Bounds on an excitation energy: 7 electrons in 6 orbitals of HS···H···AlH₂ with H1 2.03 Å from S and 1.60 Å from Al

The reacting complex HS···H···AlH₂, with H1 2.03 Å from S and 1.60 Å from Al, in a straight line. It lies in the xy plane. Bond lengths in Å: S–H3 1.33. We keep 7 electrons in 6 localized ROHF/6-31G* orbitals of the doublet, and freeze the other 26. Filled in the mean field: 1 = σ(S–H3), 2 = σ(H1–Al), 3 = pz(S). Half filled: 4 = p(S). Empty: 5 = σ*(S–H3), 6 = σ*(H1–Al).
H = Σ h_pq E_pq + ½ Σ (pq|rs) (E_pq E_rs − δ_qr E_ps), where E_pq = a†_p↑ a_q↑ + a†_p↓ a_q↓. It is defined by these rounded integrals, in millihartree, with h_pq = h_qp and (pq|rs) = (qp|rs) = (rs|pq). Any others are small, and are set to zero.
h11 = −2920, h22 = −2223, h33 = −2441, h44 = −2413, h55 = −2112, h66 = −1364, h12 = −31, h14 = −41, h15 = −170, h16 = 13, h24 = −212, h25 = −14, h26 = −259, h45 = −18, h46 = 161, h56 = −4
(11|11) = 634, (11|22) = 224, (11|33) = 392, (11|44) = 381, (11|55) = 548, (11|66) = 185, (22|22) = 528, (22|33) = 233, (22|44) = 279, (22|55) = 219, (22|66) = 445, (33|33) = 461, (33|44) = 398, (33|55) = 379, (33|66) = 192, (44|44) = 434, (44|55) = 368, (44|66) = 229, (55|55) = 529, (55|66) = 182, (66|66) = 418
(13|13) = 26, (14|14) = 24, (15|15) = 134, (23|23) = 3, (24|24) = 43, (26|26) = 105, (34|34) = 24, (35|35) = 20, (45|45) = 20, (46|46) = 16
(11|14) = 3, (11|15) = −44, (11|16) = −3, (11|24) = 56, (11|25) = 7, (11|26) = 24, (11|45) = 3, (11|46) = −39, (11|56) = −5, (22|12) = 4, (22|14) = 17, (22|15) = 19, (22|24) = −60, (22|26) = 116, (22|45) = 9, (22|46) = −8, (22|56) = −5, (33|15) = 69, (33|24) = 59, (33|26) = 26, (33|46) = −41, (44|15) = 68, (44|24) = 57, (44|26) = 35, (44|46) = −42, (55|15) = −56, (55|24) = 53, (55|25) = 6, (55|26) = 23, (55|46) = −37, (55|56) = −3, (66|12) = 3, (66|14) = 12, (66|15) = 13, (66|24) = −56, (66|26) = 93, (66|45) = 6, (66|56) = −5
(12|14) = 7, (12|45) = 5, (13|35) = 19, (14|16) = −4, (14|25) = 5, (14|26) = 5, (14|45) = 19, (14|56) = −3, (15|24) = 16, (15|25) = −3, (15|26) = 4, (15|46) = −10, (16|45) = −3, (23|34) = 7, (24|26) = −7, (24|46) = −14, (25|45) = 5, (26|45) = 4, (26|46) = −24, (34|36) = −4, (45|56) = −3

How far is the second doublet level of one symmetry above the first, and what is that state made of? Answer with proved bounds. The answer is for this Hamiltonian, not the real molecule. The exact low levels and their states were computed first, by diagonalization. No proof relies on them, but they were used to pose the problem, and help to choose the symmetry, where to start, which bounds to try or keep and when to stop. A ket such as |2u2d0u⟩ is the normalized, spin-adapted configuration with those occupations n1, n2, …, where u and d are single electrons that raise and lower the running spin by ½ (Condon–Shortley phases, creators in orbital order). Numbers are shown rounded, so 0.00 need not be exactly zero, and bounds are rounded outwards. Any number whose inputs aren't all shown comes from unrounded values, and a list of the lowest or largest may stop within a tie.

Setting up
Every term of H conserves the parity of n3. E₁ ≤ E₂ ≤ … are the levels of H on the 115 doublet configurations of 7 electrons with n3 even.
Measure energies from ⟨222u00|H|222u00⟩ = −10595. The mean field of |222u00⟩, F_pq = h_pq + Σ_r n_r [(pq|rr) − ½(pr|rq)], has F11 = −711, F22 = −526.5, F33 = −373, F44 = −171, F55 = 384, F66 = 396, F12 = −27, F16 = 10, F24 = −27.5, F46 = −21 and F56 = −24, with the rest at most 6 in size.
The lowest diagonal energies:
  |222u00⟩ at 0
  ⟨2u2200|H|2u2200⟩ = F44 − F22 + ½(44|44) − (22|44) + ½(24|24) = −171 + 526.5 + ½·434 − 279 + ½·43 = 315 (σ(H1–Al) → p(S))
  ⟨u22200|H|u22200⟩ = F44 − F11 + ½(44|44) − (11|44) + ½(14|14) = −171 + 711 + ½·434 − 381 + ½·24 = 388 (σ(S–H3) → p(S))

A lower bound on E₃
The bootstrap with a penalty was tried first, without success. Bounds on E₃, E₄, E₅ and E₆ were sought with four model spaces from a greedy search, and the one below was picked for a wide gap, favouring fewer states to follow. Gershgorin's theorem, with positive weights w, comes from a square (w_g c_f ± w_f c_g)² in the amplitudes of each two coupled configurations. Outside a chosen model space, it puts H above the diagonal matrix G_f = H_ff − R_f/w_f, with R_f = Σ |H_fg| w_g over the others outside. If the model space has m configurations, then by min-max level m + 1 is at least the lowest row G_f.
Take |222u00⟩ and |2u2200⟩ as the model space. Equal weights give:
  |u22200⟩: 388 − (105 to |u02202⟩ + 104 to |0222u0⟩ + 29.4 to |uu2d02⟩ + 251.3 to 28 others) = −102
  |2220u0⟩: 414 − (113 to |u22020⟩ + 105 to |2020u2⟩ + 43 to |2022u0⟩ + 272 to 30 others) = −119
  |22200u⟩: 563 − (141.4 to |2u2d0u⟩ + 134 to |02202u⟩ + 62 to |u220du⟩ + 327.5 to 21 others) = −102
The other 110 rows are at least −80. So E₃ ≥ −119. No weights can lift every row above a configuration's second-order energy, the lowest root of t = H_ff − Σ H_fg²/(H_gg − t), since each neighbour g needs w_g ≥ |H_fg| w_f/(H_gg − t). The lowest root, for |u22200⟩, is t = 388 − 104²/(1144 − t) − 105²/(1614 − t) − 19²/(414 − t) − … = 353. The true limit for weights is 316 (computed), the lowest level outside the model space if every coupling is made negative. To reach a target t, start at w = 1 and keep raising each weight to the first whole number above R_f/(H_ff − t).
Take the target t = 310, which bisection finds to be the highest multiple of 5 that weights of up to 200 reach. 11 rows fall short, the worst needing 490/78 = 6.3 for |u22200⟩, 533/104 = 5.1 for |2220u0⟩ and 468/175 = 2.7 for |2202u0⟩. The weights settle at 108 for |u22200⟩; 101 for |2220u0⟩; 53 for |22200u⟩; 48 for |2u2d0u⟩; 44 for |2202u0⟩; 28 for |2u2u0d⟩; 2 to 21 for 88 more; 1 elsewhere. For example:
  |u22200⟩: 388 − (104·21 to |0222u0⟩ + 19·101 to |2220u0⟩ + 4277 to 29 others)/108 = 310
  |2220u0⟩: 414 − (113·21 to |u22020⟩ + 19·108 to |u22200⟩ + 5986 to 31 others)/101 = 311
So E₃ ≥ 310.

Trial states for E₁ and E₂
The eigenvalues θ₁ ≤ θ₂ ≤ … of H in a trial space of selected configurations (Ritz values) bound the levels from above. Their unit vectors φ_k, with the largest coefficient positive, have residuals r_k = (H − θ_k)φ_k outside that space. Select |222u00⟩ and |2u2200⟩, and follow two states. Their matrix's lower triangle:
  |222u00⟩: 0
  |2u2200⟩: −1, 315
Then θ = (0.0, 315.003) and |r|² = (31900, 33400). Here φ₁ = 1.00|222u00⟩ + …; φ₂ = 1.00|2u2200⟩ + …. Lehmann's bound is Temple's for m states at once. If level m + 1 is at least β > θ_m, then levels 1 to m are at least the eigenvalues, in order, of the matrix L_kl = θ_k δ_kl − r_k·r_l/√((β − θ_k)(β − θ_l)). With β = 310, which isn't above θ₂, there's no bound yet.
Large residuals:
  |2u2u0d⟩: H_ff = 629.5, r₁ = 9.6, r₂ = −1.00·50 − 0.0032·9.8 = −50
  |20220u⟩: H_ff = 944, r₁ = 6.8, r₂ = −1.00·75 − 0.0032·7 = −75
  |202u02⟩: H_ff = 1221, r₁ = 1.00·105 + 0.0032·24 = 105, r₂ = 24
  |u22200⟩: H_ff = 388, r₁ = 4.1, r₂ = 1.00·27 − 0.0032·4 = 27
  |uu22d0⟩: H_ff = 1057, r₁ = 13, r₂ = −1.00·50 − 0.0032·13 = −50
  |ud22u0⟩: H_ff = 923, r₁ = 15, r₂ = −1.00·29 − 0.0032·15 = −29
  |022u20⟩: H_ff = 1429, r₁ = 1.00·134 = 134, r₂ = −0.43
  |0u2220⟩: H_ff = 1732, r₁ = 0.43, r₂ = 1.00·134 = 134
Add all but |u22200⟩ and |ud22u0⟩, the best six of these for the windows on E₁ and E₂. Then θ = (−21.5, 282.1) and |r|² = (3470, 6320). With β = 310, L11 = −21.5 − 3466/331.5 = −31.96, L22 = 282.11 − 6320/27.9 = 55.6 and L12 = 19.8/√(331.5·27.9) = 0.21. Its eigenvalues give E₁ ≥ −32.0 and E₂ ≥ 55. Choosing by |r₂| gives θ = (−0.6, 276.1), |r|² = (31100, 7340), E₁ ≥ −107.1, E₂ ≥ 65.5. From here, aim for a window of at most 1 on E₂ − E₁.
The largest |r| are 32 on |2u2d0u⟩, 31 on |2u2002⟩ and 26 on |u22200⟩. Totals above each cut:
  above 20: eight configurations, gain 2.1, 13, share 61%, 64%
  above 10: 20 configurations, gain 3.2, 15, share 92%, 95%
  above 5: 27 configurations, gain 3.4, 16, share 97%, 98%
  above 3: 35 configurations, gain 3.5, 16, share 99%, 99.2%
Here the gains are second-order estimates, and the shares are parts of |r|², for each state in turn. This step's goal is to bring the window on E₂ below 0.46. Of the cuts on |r| that were tried (30, 20, 10, 5, 3, 2 and 1), take the highest that meets the goal. Add all above 1, and then any whose new residuals are above it, which takes the trial space from eight to 87 configurations. Then θ = (−25.2220, 258.7843) and |r|² = (2.19, 5.43). With β = 310, L11 = −25.22203 − 2.19/335.2 = −25.22856, L22 = 258.7843 − 5.43/51.2 = 258.678 and L12 = 1.59/√(335.2·51.2) = 0.012. Its eigenvalues give E₁ ≥ −25.2286 and E₂ ≥ 258.678.

Result
E₂ lies in [258.678, 258.7843] and E₁ lies in [−25.2286, −25.222]. So the excitation energy, E₂ − E₁, is between 258.678 + 25.222 = 283.9 and 258.7843 + 25.2286 = 284.0129, or in [7.7253, 7.7284] eV. Diagonalization gives E₂ − E₁ = 284.003 (computed).

The state of E₂
Here φ₁ = 0.99|222u00⟩ − 0.09|022u20⟩ − 0.09|202u02⟩ − 0.03|u22du0⟩ + …; φ₂ = 0.89|2u2200⟩ − 0.26|u22200⟩ + 0.20|2u2u0d⟩ − 0.18|2u2d0u⟩ + …. As E₁ ≤ −25.222 and E₃ ≥ 310, every other level is at least 51.2 from θ₂. The part of φ₂ on those levels is then at most |r| over that distance, so φ₂ is within arcsin(2.33/51.2) = 0.046 radians of the true state. Angles obey the triangle inequality, so in the true state these configurations have the weights:
  |2u2200⟩: cos²(arccos 0.886 ± 0.046), in [0.74, 0.83]
  |u22200⟩: cos²(arccos 0.259 ± 0.046), in [0.04, 0.10]
  |2u2u0d⟩: cos²(arccos 0.196 ± 0.046), in [0.02, 0.06]

A second case: 8 electrons in a singlet, with the same Hamiltonian

How far is the third singlet level of one symmetry above the first, and what is that state made of? Answer with proved bounds. Again the exact levels and states were used to pose the problem, and help to choose the symmetry, where to start, which bounds to try or keep and when to stop.

Setting up
Every term of H conserves the parity of n3. E₁ ≤ E₂ ≤ … are the levels of H on the 65 singlet configurations of 8 electrons with n3 even.
Measure energies from ⟨222200|H|222200⟩ = −10549. The mean field of |222200⟩ has F11 = −342, F22 = −269, F33 = 13, F44 = 46, F55 = 742, F66 = 617, F12 = −27, F15 = 60, F16 = 10, F26 = 41, F46 = −42 and F56 = −24, with the rest at most 6 in size.
The lowest diagonal energies:
  |222200⟩ at 0
  ⟨222ud0|H|222ud0⟩ = F55 − F44 − (44|55) + 2(45|45) = 742 − 46 − 368 + 2·20 = 368 (p(S) → σ*(S–H3))
  ⟨222u0d|H|222u0d⟩ = F66 − F44 − (44|66) + 2(46|46) = 617 − 46 − 229 + 2·16 = 374 (p(S) → σ*(H1–Al))
  |2u220d⟩ at 651

A lower bound on E₄
Onsager's argument, a short sum of squares and the bootstrap with a penalty were tried first, without success. Bounds on E₄, E₅, E₆ and E₇ were sought with four model spaces from a greedy search, and the one below was picked for a wide gap, favouring fewer states to follow.
Take |222200⟩, |222ud0⟩ and |222u0d⟩ as the model space. Equal weights give:
  |2u220d⟩: 651 − (134 to |0u222d⟩ + 66 to |uu22dd⟩ + 38.2 to |ud22ud⟩ + 249.4 to 20 others) = 163
  |2220ud⟩: 725 − (100 to |u2202d⟩ + 73 to |2u20d2⟩ + 70 to |2u2dud⟩ + 334.01 to 22 others) = 147.99
The other 60 rows are at least 239. So E₄ ≥ 147. The lowest root, for |2u220d⟩, is t = 651 − 134²/(2062 − t) − 66²/(1337.5 − t) − 24²/(774 − t) − … = 617. The true limit for weights is 549 (computed).
Take the target t = 520, which bisection finds to be the highest multiple of 20 that weights of up to 20 reach. 12 rows fall short, the worst needing 488/131 = 3.7 for |2u220d⟩, 577/205 = 2.8 for |2220ud⟩ and 561/284 = 2.0 for |u222d0⟩. The weights settle at 17 for |2u220d⟩; 16 for |2220ud⟩; 11 for |2u2dud⟩; 10 for |2u22d0⟩; 9 for |u2220d⟩ and |2u2udd⟩; 8 for |u222d0⟩; 2 to 6 for 32 more; 1 elsewhere. For example:
  |2u220d⟩: 651 − (134·3 to |0u222d⟩ + 66·5 to |uu22dd⟩ + 1431 to 21 others)/17 = 524
  |2220ud⟩: 725 − (70·11 to |2u2dud⟩ + 100·4 to |u2202d⟩ + 1930 to 23 others)/16 = 531
So E₄ ≥ 520.

Trial states for E₁, E₂ and E₃
Select |222200⟩, |222ud0⟩ and |222u0d⟩, and follow three states. Their matrix's lower triangle:
  |222200⟩: 0
  |222ud0⟩: 8.5, 368
  |222u0d⟩: −59.4, −24, 374
Then θ = (−9.3, 349.5, 401.8) and |r|² = (40900, 27100, 32500). Here φ₁ = 0.99|222200⟩ + 0.15|222u0d⟩ − 0.01|222ud0⟩; φ₂ = 0.80|222ud0⟩ + 0.59|222u0d⟩ − 0.08|222200⟩; φ₃ = 0.79|222u0d⟩ − 0.60|222ud0⟩ − 0.13|222200⟩. With β = 520, L11 = −9.27 − 40900/529.3 = −86.5, L22 = 349.5 − 27120/170.5 = 190.4, L33 = 401.8 − 32500/118.2 = 127, L12 = 2190/√(529.3·170.5) = 7.3, L13 = 5240/√(529.3·118.2) = 21 and L23 = −4850/√(170.5·118.2) = −34. Its eigenvalues give E₁ ≥ −89, E₂ ≥ 114 and E₃ ≥ 205. From here, aim for a window of at most 20 on E₃ − E₁.
Large residuals:
  |2u220d⟩: H_ff = 651, r₁ = 0.988·58 + 0.15·7 − 0.013·8 = 58, r₂ = 5.9, r₃ = −6.7
  |2u2d02⟩: H_ff = 970, r₁ = 16, r₂ = −69, r₃ = −0.79·113 − 0.13·34 = −94
  |202202⟩: H_ff = 1148, r₁ = 0.988·105 + 0.15·9.9 = 105, r₂ = −2.6, r₃ = −5.8
  |202ud2⟩: H_ff = 1515, r₁ = −1.3, r₂ = 0.80·105 = 84, r₃ = −63
  |u222d0⟩: H_ff = 804, r₁ = 0.988·85 − 0.15·17 − 0.013·4 = 81, r₂ = −14, r₃ = −27
  |u22d20⟩: H_ff = 1036, r₁ = −1.0, r₂ = 0.803·83 = 67, r₃ = −49
  |022220⟩: H_ff = 1407, r₁ = 0.988·134 = 132, r₂ = −11, r₃ = −17
  |022u2d⟩: H_ff = 1797, r₁ = 20, r₂ = 79, r₃ = 0.79·134 = 106
This step's goal is to bring the window on E₃ below 9.2. Steps of up to six configurations were tried, but the best of each size falls short of that. Add all but |2u220d⟩ and |u22d20⟩, the best six of these for the windows on E₁ and E₃. Then θ = (−38.3, 328.2, 377.5) and |r|² = (5290, 7290, 11200). With β = 520, L11 = −38.29 − 5290/558 = −47.8, L22 = 328.21 − 7290/192 = 290.2, L33 = 377.5 − 11200/142.5 = 299, L12 = 60.6/√(558·192) = 0.19, L13 = −1230/√(558·142.5) = −4.4 and L23 = −4090/√(192·142.5) = −24.7. Its eigenvalues give E₁ ≥ −47.9, E₂ ≥ 269 and E₃ ≥ 319.
Large residuals:
  |2220ud⟩: H_ff = 725, r₁ = 2.2, r₂ = −17, r₃ = −38
  |222002⟩: H_ff = 1110, r₁ = 16, r₂ = −29, r₃ = 25
  |2u22d0⟩: H_ff = 792, r₁ = −1.3, r₂ = −28, r₃ = −37
  |2u220d⟩: H_ff = 651, r₁ = 54, r₂ = 8.7, r₃ = 2.6
  |2u20d2⟩: H_ff = 1280, r₁ = −1.0, r₂ = 15, r₃ = 22
  |u22d20⟩: H_ff = 1036, r₁ = −0.01, r₂ = 50, r₃ = 66
  |u22udd⟩: H_ff = 1119, r₁ = 1.5, r₂ = −14, r₃ = 26
  |0u2d22⟩: H_ff = 2397, r₁ = −4.3, r₂ = 27, r₃ = −22
This step's goal is to bring the window on E₃ below 9.5. Steps of up to six configurations were tried, but the best of each size falls short of that. Add all but |2u20d2⟩ and |u22udd⟩, the best six of these for the windows on E₁ and E₃. Then θ = (−42.7, 319.1, 364.1) and |r|² = (2300, 3050, 3250). With β = 520, L11 = −42.7 − 2300/563 = −46.8, L22 = 319.06 − 3054/200.9 = 303.86, L33 = 364.11 − 3252/155.9 = 343.25, L12 = −355/√(563·200.9) = −1.1, L13 = 616/√(563·155.9) = 2.1 and L23 = 1060/√(200.9·155.9) = 6.0. Its eigenvalues give E₁ ≥ −46.9, E₂ ≥ 302.9 and E₃ ≥ 344.1. Choosing by |r₃| gives θ = (−38.6, 319.2, 363.2), |r|² = (4970, 2980, 2650), E₁ ≥ −47.5, E₃ ≥ 347.4.
The largest |r| are 28 on |2u2dud⟩, 27 on |u22udd⟩ and 21 on |002222⟩. Totals above each cut:
  above 20: three configurations, gain 0.17, 1.5, 1.6, share 19%, 29%, 33%
  above 10: 17 configurations, gain 1.6, 3.5, 3.6, share 92%, 88%, 89%
  above 5: 26 configurations, gain 1.7, 3.7, 3.8, share 98%, 98%, 97%
This step's goal is to bring the window on E₃ below 14.5. Of the cuts on |r| that were tried (20 and 10), take the highest that meets the goal. Add all above 20, which takes the trial space from 15 to 18 configurations. Then θ = (−42.89, 317.52, 362.48) and |r|² = (1830, 2150, 2170). With β = 520, L11 = −42.894 − 1832/563 = −46.15, L22 = 317.52 − 2150/202 = 306.88, L33 = 362.48 − 2166/157.5 = 348.73, L12 = −335/√(563·202) = −0.99, L13 = 467/√(563·157.5) = 1.6 and L23 = 629/√(202·157.5) = 3.5. Its eigenvalues give E₁ ≥ −46.16, E₂ ≥ 306.5 and E₃ ≥ 349.0.

Result
E₃ lies in [349, 362.48] and E₁ lies in [−46.16, −42.89]. So the excitation energy, E₃ − E₁, is between 349 + 42.89 = 391.89 and 362.48 + 46.16 = 408.64, or in [10.66, 11.12] eV. Diagonalization gives E₃ − E₁ = 404.7 (computed).

The state of E₃
Here φ₁ = 0.98|222200⟩ + 0.14|222u0d⟩ − 0.09|u222d0⟩ − 0.09|022220⟩ + …; φ₂ = 0.74|222ud0⟩ + 0.63|222u0d⟩ + 0.13|2u2d02⟩ − 0.09|u22d20⟩ + …; φ₃ = 0.72|222u0d⟩ − 0.64|222ud0⟩ + 0.15|2u2d02⟩ − 0.10|222200⟩ + …. The bounds E₂ ≤ 317.52 and E₄ ≥ 520 let another level lie within |r| = 47 of θ₃, so dividing |r| by the gap gives no bound on the angle.
The bootstrap bounds an operator from below by writing it, at fixed electron number and spin, as a constant plus spin-summed squares |O|² = O†O of combinations of aa, a†a† or a†a (the P, Q and G conditions). Its certificates are checked exactly but not printed. The bootstrap of H itself was also solved along the way, and gives the unused bound E₁ ≥ −45, which is tighter than the −46.16 used above.